Order of two Bloch levels at X in a square lattice with plane group p4

A particle in the infinite continuum has H = −∇² + V, with

V = −0.4 C₁ + 0.2 C₂ + 0.3 C₃
C₁ = cos x cos y
C₂ = cos(2x + y) + cos(x − 2y)
C₃ = cos 2x cos 2y

Lengths are in units of a/2π and energies of (2πħ/a)²/2m, for a square of side a. Reciprocal vectors G = (h, j) have integer entries, and |G|² = h² + j².

At Bloch vector k = (1/2, 0), sector A is even under (x, y) → (−x, −y). Sector B is odd under (−x, −y). Bound their lowest levels, E_A and E_B, and Δ = E_B − E_A.

Bounds are rounded outwards (lower ones down, upper ones up). Percentages, and bounds on Δ for this V, come from the printed numbers.

Term by term V ≥ −(0.4×1 + 0.2×2 + 0.3×1) = −1.1, and subdividing the cell proves V ≥ v = −0.557.

Sector A has symmetrized waves of kinetic energy 0.25, 1.25, 1.25, …, of which 16 are needed.

function | kinetic energy t | mean square
f₁ = cos(x/2) | 0.25 | 1/2
f₂ = cos(x/2 + y) | 1.25 | 1/2
f₃ = cos(x/2 − y) | 1.25 | 1/2
f₄ = cos(3x/2) | 2.25 | 1/2
f₅ = cos(3x/2 + y) | 3.25 | 1/2
f₆ = cos(3x/2 − y) | 3.25 | 1/2
f₇ = cos(x/2 − 2y) | 4.25 | 1/2
f₈ = cos(3x/2 + 2y) | 6.25 | 1/2
f₉ = cos(3x/2 − 2y) | 6.25 | 1/2
f₁₀ = cos(5x/2 + y) | 7.25 | 1/2
f₁₁ = cos(5x/2 − y) | 7.25 | 1/2
f₁₂ = cos(x/2 − 3y) | 9.25 | 1/2
f₁₃ = cos(5x/2 + 2y) | 10.25 | 1/2
f₁₄ = cos(5x/2 − 2y) | 10.25 | 1/2
f₁₅ = cos(3x/2 − 3y) | 11.25 | 1/2
f₁₆ = cos(5x/2 + 3y) | 15.25 | 1/2

C₁f₁ = (1/4) f₂ + (1/4) f₃ + (1/4) f₅ + (1/4) f₆
C₂f₁ = (1/2) f₅ + (1/2) f₇ + (1/2) f₉ + (1/2) f₁₀
C₃f₁ = (1/4) f₈ + (1/4) f₉ + (1/4) f₁₃ + (1/4) f₁₄
Vf₁ = −0.1 f₂ − 0.1 f₃ − 0.1 f₆ + 0.1 f₇ + 0.075 f₈ + 0.175 f₉ + 0.1 f₁₀ + 0.075 f₁₃ + 0.075 f₁₄
C₁f₂ = (1/4) f₁ + (1/4) f₄ + (1/4) f₇ + (1/4) f₈
C₂f₂ = (1/2) f₄ + (1/2) f₆ + (1/2) f₁₂ + (1/2) f₁₃
C₃f₂ = (1/4) f₅ + (1/4) f₁₁ + (1/4) f₁₅ + (1/4) f₁₆
Vf₂ = −0.1 f₁ + 0.075 f₅ + 0.1 f₆ − 0.1 f₇ − 0.1 f₈ + 0.075 f₁₁ + 0.1 f₁₂ + 0.1 f₁₃ + 0.075 f₁₅ + 0.075 f₁₆

So f₁ has energy θ = 0.25, and squared couplings (after normalization) w₂ = 0.1² = 0.01, w₃ = 0.1² = 0.01, w₆ = 0.1² = 0.01, w₇ = 0.1² = 0.01, w₈ = 0.075² = 0.005625, w₉ = 0.175² = 0.030625, w₁₀ = 0.1² = 0.01, w₁₃ = 0.075² = 0.005625 and w₁₄ = 0.075² = 0.005625. Orthogonal to f₁ and f₂, H ≥ t + v ≥ 1.25 − 0.557 = 0.693. So E = 0.2049 is a lower bound if the Schur complement of H − E on f₁ and f₂ is nonnegative. Each other function lowers that by at most the product of its couplings over t + v − E, which leaves 1/2 × [[a, b], [b, c]], with
a = 0.0451 − 0.01/0.4881 − 0.01/2.4881 − 0.01/3.4881 − 0.03625/5.4881 − 0.01/6.4881 − 0.01125/9.4881 ≥ 0.00839
c = 1.0451 − 0.015625/2.4881 − 0.01/3.4881 − 0.01/5.4881 − 0.005625/6.4881 − 0.01/8.4881 − 0.01/9.4881 − 0.005625/10.4881 − 0.005625/14.4881 ≥ 1.0301
|b| = |−0.1 + 0.01/2.4881 + 0.01/3.4881 + 0.0075/5.4881 − 0.0075/9.4881| ≤ 0.09254
As a > 0 and ac ≥ b², E_A ≥ 0.2049. From above, f₁ + u f₂ has energy (0.25 − 0.2 u + 1.25 u²)/(1 + u²), and u = 0.099 gives E_A ≤ 0.2401.

Sector B starts at t = 0.25, 1.25, 1.25, …, of which 19 are needed.

function | t | mean square
g₁ = sin(x/2) | 0.25 | 1/2
g₂ = sin(x/2 + y) | 1.25 | 1/2
g₃ = sin(x/2 − y) | 1.25 | 1/2
g₄ = sin(3x/2 + y) | 3.25 | 1/2
g₅ = sin(3x/2 − y) | 3.25 | 1/2
g₆ = sin(x/2 + 2y) | 4.25 | 1/2
g₇ = sin(x/2 − 2y) | 4.25 | 1/2
g₈ = sin(5x/2) | 6.25 | 1/2
g₉ = sin(3x/2 + 2y) | 6.25 | 1/2
g₁₀ = sin(3x/2 − 2y) | 6.25 | 1/2
g₁₁ = sin(5x/2 + y) | 7.25 | 1/2
g₁₂ = sin(5x/2 − y) | 7.25 | 1/2
g₁₃ = sin(x/2 + 3y) | 9.25 | 1/2
g₁₄ = sin(x/2 − 3y) | 9.25 | 1/2
g₁₅ = sin(5x/2 + 2y) | 10.25 | 1/2
g₁₆ = sin(5x/2 − 2y) | 10.25 | 1/2
g₁₇ = sin(7x/2 − y) | 13.25 | 1/2
g₁₈ = sin(7x/2 + 2y) | 16.25 | 1/2
g₁₉ = sin(7x/2 + 3y) | 21.25 | 1/2

C₁g₁ = −(1/4) g₂ − (1/4) g₃ + (1/4) g₄ + (1/4) g₅
C₂g₁ = −(1/2) g₄ − (1/2) g₇ + (1/2) g₁₀ + (1/2) g₁₁
C₃g₁ = −(1/4) g₉ − (1/4) g₁₀ + (1/4) g₁₅ + (1/4) g₁₆
Vg₁ = 0.1 g₂ + 0.1 g₃ − 0.2 g₄ − 0.1 g₅ − 0.1 g₇ − 0.075 g₉ + 0.025 g₁₀ + 0.1 g₁₁ + 0.075 g₁₅ + 0.075 g₁₆
C₁g₄ = (1/4) g₁ + (1/4) g₆ + (1/4) g₈ + (1/4) g₁₅
C₂g₄ = −(1/2) g₁ + (1/2) g₁₂ + (1/2) g₁₃ + (1/2) g₁₈
C₃g₄ = −(1/4) g₂ − (1/4) g₁₄ + (1/4) g₁₇ + (1/4) g₁₉
Vg₄ = −0.2 g₁ − 0.075 g₂ − 0.1 g₆ − 0.1 g₈ + 0.1 g₁₂ + 0.1 g₁₃ − 0.075 g₁₄ − 0.1 g₁₅ + 0.075 g₁₇ + 0.1 g₁₈ + 0.075 g₁₉

Here θ = 0.25, and w₂ = 0.1² = 0.01, w₃ = 0.1² = 0.01, w₄ = 0.2² = 0.04, w₅ = 0.1² = 0.01, w₇ = 0.1² = 0.01, w₉ = 0.075² = 0.005625, w₁₀ = 0.025² = 0.000625, w₁₁ = 0.1² = 0.01, w₁₅ = 0.075² = 0.005625 and w₁₆ = 0.075² = 0.005625. Keeping g₁ and g₄, with E = 0.1884 below 1.25 − 0.557:
a = 0.0616 − 0.02/0.5046 − 0.01/2.5046 − 0.01/3.5046 − 0.00625/5.5046 − 0.01/6.5046 − 0.01125/9.5046 ≥ 0.01126
c = 3.0616 − 0.005625/0.5046 − 0.01/3.5046 − 0.01/5.5046 − 0.01/6.5046 − 0.015625/8.5046 − 0.01/9.5046 − 0.005625/12.5046 − 0.01/15.5046 − 0.005625/20.5046 ≥ 3.03998
|b| = |−0.2 + 0.0075/0.5046 + 0.0075/9.5046| ≤ 0.18435
As a > 0 and ac ≥ b², E_B ≥ 0.1884. From above, g₁ + u g₄ has energy (0.25 − 0.4 u + 3.25 u²)/(1 + u²), and u = 0.066 gives E_B ≤ 0.2368.

So far −0.0517 ≤ Δ ≤ 0.0319, which leaves the order open. Now let P project on a sector's n functions of least kinetic energy, listed above or not. Ritz's upper bound ignores the rest. Schur's lower bound keeps the couplings to them, but lowers V to −0.557 among them. Aronszajn's lowers W = V + 0.557 ≥ 0 to WP(PWP)⁻¹PW, and also bounds the second level, which Temple's inequality needs.

sector | n | Ritz (upper) | Schur | Aronszajn | Temple | (upper − best lower)/splitting | time
A | 1 | 0.250 | 0.193 | 0.198 | 0.029 | 473% | 4 ms
A | 3 | 0.232 | 0.216 | 0.217 | 0.159 | 136% | 4 ms
A | 8 | 0.2271 | 0.2179 | 0.2181 | 0.1712 | 82% | 4 ms
A | 19 | 0.218716 | 0.218694 | 0.218694 | 0.218412 | 0.20% | 5 ms
A | 43 | 0.21869592 | 0.21869545 | 0.21869545 | 0.21868338 | 0.0043% | 7 ms
A | 96 | 0.21869547 | 0.21869546 | 0.21869546 | 0.21869546 | 9.1×10⁻⁵% | 17 ms
B | 1 | 0.250 | 0.184 | 0.190 | 0.007 | 545% | 3 ms
B | 3 | 0.230 | 0.203 | 0.204 | 0.137 | 236% | 3 ms
B | 8 | 0.2105 | 0.2074 | 0.2074 | 0.1873 | 28% | 3 ms
B | 19 | 0.207709 | 0.207693 | 0.207693 | 0.207467 | 0.15% | 4 ms
B | 43 | 0.20769451 | 0.20769435 | 0.20769435 | 0.20768982 | 0.0015% | 7 ms

Hence −0.01100112 ≤ Δ ≤ −0.01100095, and B is lower. Among all the levels at this k (uncertified), E_A is band 2 and E_B is band 1.

First-order perturbation theory gives Δ = 0, missing the splitting. Second order gives 0.25 − 0.02/1 − 0.01/3 − 0.01/4 − 0.03625/6 − 0.01/7 − 0.01125/10 ≈ 0.21557 for A, which is provably too low, by about 28% of |Δ|. For B it gives 0.25 − 0.02/1 − 0.05/3 − 0.01/4 − 0.00625/6 − 0.01/7 − 0.01125/10 ≈ 0.20724, which is provably too low, by about 4.1% of |Δ|.

With λV in place of V, the two unrounded second-order sums predict Δ ≈ −0.008333 λ².

λ | predicted | certified Δ
−1 | −0.00833 | [−0.00540, −0.00539]
0.25 | −0.000521 | [−0.000566, −0.000565]
0.5 | −0.00208 | [−0.00244, −0.00243]
1 | −0.00833 | [−0.0111, −0.0110]
2 | −0.0333 | [−0.0513, −0.0512]
4 | −0.133 | [−0.220, −0.219]